Two qubits with ZZ coupling, and one mode with transverse coupling

With Pauli matrices X, Y, Z and an untruncated oscillator a, in units of a's quantum,
H = 0.25Z₁ + 0.5Z₂ + 0.5Z₁Z₂ + a†a + X₁(a + a†).
Bound the ground energy E from below, by sums of squares and by constraints on the ground state's moments.

Bounds are rounded outwards (lower ones down, upper ones up). Gaps and percentages come from the printed numbers, unless stated otherwise.

H is real and commutes with Z₂ and Z₁(−1)^(a†a). A Ritz state with up to 12 quanta gives E ≤ −1.55412, which is S ≈ 0.804 below the uncoupled level at −0.750. Dropping the square A†A with A = X₁ + a leaves −1 + 0.25Z₁ + 0.5Z₂ + 0.5Z₁Z₂, so E ≥ −1.7500, a gap of 0.24 S.

Any other squares A†A may be dropped too, if what remains acts on the qubits alone. Letting A combine a, a† and qubit operators of the same symmetry gives −1.6161, closing 68% of that gap. Further terms in A, the best pair first, with the runners-up in brackets:
Z₁a and Z₁a†: −1.5736, 90% closed (in their place, the pair with Z₁Z₂a would reach about −1.5736 and that with Z₂a −1.6161).

Pruned and rounded, such a certificate is H = R + Σ Qᵢⱼvᵢ†vⱼ, with Q positive semidefinite and given by its lower triangle:
v = (X₁, iY₁, a, a†, Z₁a, Z₁a†),
Q = [0.519; 0.144, 0.519; 0.466, 0.034, 0.481; 0.034, 0.034, 0, 0.019; 0.034, 0.466, −0.019, 0, 0.481; 0.034, 0.034, 0, 0.019, 0, 0.019].
Expanding reproduces H's terms with oscillators, here up to adjoints:
X₁a: 0.466 + 0.034 + 0.466 + 0.034 = 1
a†a: 0.481 + 0.019 + 0.481 + 0.019 = 1
iY₁a: −0.034 + 0.034 − 0.034 + 0.034 = 0
Z₁a†a: −2·0.019 + 2·0.019 = 0
What remains is R = −1.076 + 0.5(Z₁ + Z₂) + 0.5Z₁Z₂, whose lowest eigenvalue gives E ≥ −1.576. This short version closes 89% of the first gap.

Allowing every A that is linear in the oscillator is the same as minimizing ⟨H⟩ over moments of degree 2 with all ⟨A†A⟩ ≥ 0, and gives −1.5736. An eigenstate also has ⟨[H, O]⟩ = 0, which that optimum violates. Of the most violated cases, these four gain most, with shares from unrounded bounds:
[H, X₁Z₂a] = −Z₂ + iY₁a − X₁Z₂a + 0.5iY₁Z₂a has the mean −0.052. Imposed alone, it closes 14% of what is left.
[H, X₁a] = −1 − X₁a + 0.5iY₁a + iY₁Z₂a has the mean 0.052. Imposed alone, it closes 14% of what is left.
[H, iY₁Z₂a] = −Z₁Z₂ + X₁a + 0.5X₁Z₂a − iY₁Z₂a − 2(Z₁Z₂a² + Z₁Z₂a†a) has the mean 0.052. Imposed alone, it closes under 1% of what is left.
[H, iY₁a] = −Z₁ + 0.5X₁a − iY₁a + X₁Z₂a − 2(Z₁a² + Z₁a†a) has the mean −0.052. Imposed alone, it closes under 1% of what is left.
A ground state has ⟨O†[H, O]⟩ ≥ 0 as well, since O cannot lower its energy. One case limits the fourth moment:
O = a²: ⟨2X₁a†²a + 2a†²a²⟩ ≤ 0.

In the table O runs over the products whose commutator fits the degree, and ⟨Oᵢ†[H, Oⱼ]⟩ is a positive matrix.
constraints | moments | lower bound | gap/S | time
degree 2: squares | 15 | −1.5736 | 0.024 | 10 ms
and [H, O] | 15 | −1.5679 | 0.017 | 10 ms
and O†[H, O] | 15 | −1.5679 | 0.017 | 40 ms
degree 4: squares alone | 35 | −1.5736 | 0.024 | 40 ms
and O†[H, O] for O = a² | 35 | −1.5560 | 0.0023 | 30 ms
and [H, O] | 35 | −1.5553 | 0.0015 | 30 ms
and O†[H, O] | 35 | −1.55456* | 5.5e-4 | 90 ms
*Proved, but the solver was too inaccurate to tell whether these constraints give more.
Squares of degree 4 alone gain nothing, as their quartic terms cannot cancel. The solver's residuals are bounded with the ground state's ‖aᵏψ‖ ≤ 1, which follows from taking those powers for O. Maximizing ⟨H⟩ under the last row's constraints gives E ≤ −1.5521 with no trial state.

With ⟨H⟩ held below the Ritz bound, the sixth row encloses these moments of the equal mixture of ground states:
moment | first row's optimum (uncertified) | proved
⟨Z₁⟩ | 0.351 | [0.297, 0.305]
⟨Z₂⟩ | −1.000 | [−1.000, −0.997]
⟨Z₁Z₂⟩ | −0.351 | [−0.305, −0.297]
⟨X₁a⟩ | −0.935 | [−0.915, −0.910]
⟨a²⟩ | 0.935 | [0.910, 0.915]
⟨a†a⟩ | 0.885 | [0.842, 0.849]